Lower bounds from spin-reflection positivity for a 16-site piece of the square lattice in the attractive Hubbard model

The sites, with one orbital each, lie on a square grid:

         1   2
     3   4   5   6
 7   8       9  10
11  12  13  14
    15  16

The 20 nearest-neighbour bonds are 1–2, 3–4–5–6, 7–8, 9–10, 11–12–13–14, 15–16, 1–4, 2–5, 3–8, 5–9, 6–10, 7–11, 8–12, 9–14, 12–15 and 13–16. The Hamiltonian is H = −t Σ hᵢⱼ + U Σ nᵢ↑nᵢ↓, where hᵢⱼ = Σσ (c†ᵢσ cⱼσ + h.c.) hops along a bond. Here t = 1 and U = −1, so energies are in units of t.

E(N) is the lowest energy of this finite lattice model with N electrons. We certify E(4) and its even neighbours.

Bounds are rounded outwards (lower ones down, upper ones up), unless marked ≈. Differences and percentages come from the printed numbers.

Every multiplet of 4 electrons has a state with two of each spin. Its amplitudes form a 120×120 matrix W, indexed by the up and down occupations a and b. H acts as L(W) = TW + WT + D∘W, where T is the one-body operator for two spinless fermions, ∘ multiplies entries and D(a, b) = −a·b. So D is minus a Gram matrix.

Replacing a Hermitian W by |W| can't raise that term and changes no other, so some lowest state has W₀ ⪰ 0 (Lieb). If W ≻ 0 and L(W) ⪰ eW, then E(4) tr(W₀W) = tr(W₀L(W)) ≥ e tr(W₀W). This matrix form of Barta's bound needs only 120×120 factorizations for 14,400 amplitudes. The one-electron levels are ±2.676, ±2.449, ±1.848, ±1.414, ±0.915, ±0.765 and 0 (four times). W = 1 has L(W) = 2T − 2, so the lowest two give e ≈ 2×(−5.125) − 2 = −12.250. The best determinant found gives −10.60376 and a converged Lanczos vector −10.65593. Errors below are measured from the latter, as shares of the correlation energy between the two, 0.05217.

The matrix exp(−βT) is a number-projected BCS state, and multiplying its entries by exp(−gD), a Gutzwiller factor, keeps it positive. With tr W² = 1 and δ = 10⁻⁷ added to the diagonal, the largest e and the Rayleigh quotient bracket E(4) (a dash is below −100):

β | g = 0 | g = 0.05 | g = 0.1 | g = 0.2 | g = 0.3
0.3 | [−11.31, −6.5] | [−11.33, −6.4] | [−11.36, −6.2] | [−11.41, −5.9] | [−11.46, −5.6]
0.5 | [−11.04, −8.2] | [−11.06, −8.1] | [−11.09, −7.9] | [−11.13, −7.6] | [−11.18, −7.3]
0.7 | [−12.8, −9.1] | [−10.92, −9.0] | [−10.93, −9.0] | [−10.98, −8.7] | [−11.02, −8.5]
1.5 | [–, −10.31] | [−30, −10.32] | [−12.3, −10.31] | [−10.77, −10.27] | [−10.79, −10.17]
3 | [–, −10.575] | [−39, −10.598] | [−21, −10.613] | [−15.0, −10.614] | [−13.1, −10.571]
10 | [–, −10.590] | [−62, −10.614] | [−43, −10.631] | [−31, −10.638] | [−25, −10.606]

The best lower bound here, at β = 1.5 and g = 0.2, errs by 219%, and the best upper bound, at β = 10 and g = 0.2, by 34%. The latter state's own lower bound is worse than that of W = 1. Lanczos vectors grown from W = 1 needn't be positive, so δ is tuned for their lower bounds.

steps | least eigenvalue of W | δ | E(4) ≥ | error | E(4) ≤ | error
4 | −0.05 | 0.1 | −11.10 | 851% | −9.057 | >1000%
8 | −0.02 | 0.1 | −10.82 | 314% | −10.543 | 216%
12 | −0.006 | 0.1 | −10.81 | 295% | −10.6533 | 5.0%
16 | −10⁻⁴ | 0.01 | −10.738 | 157% | −10.65590 | 0.058%

After 53 Lanczos steps, W's eigenvalues begin 0.993, 0.060, 0.060, 0.042 and 0.042. With δ = 10⁻⁷ it proves −10.65595 ≤ E(4) ≤ −10.65593, in 0.03 s. Other sectors go the same way.

N | size of W | free electrons | E(N) ≥ | E(N) ≤ | E(N) − E(N − 2)
2 | 16 | −5.352 | −5.4694 | −5.4693 | –
4 | 120 | −10.250 | −10.6560 | −10.6559 | [−5.1867, −5.1865]
6 | 560 | −13.946 | −14.6844 | −14.6843 | [−4.0285, −4.0283]

So at N = 4 the next pair costs 1.1580 to 1.1584 more than the last, against 1.202 for free electrons.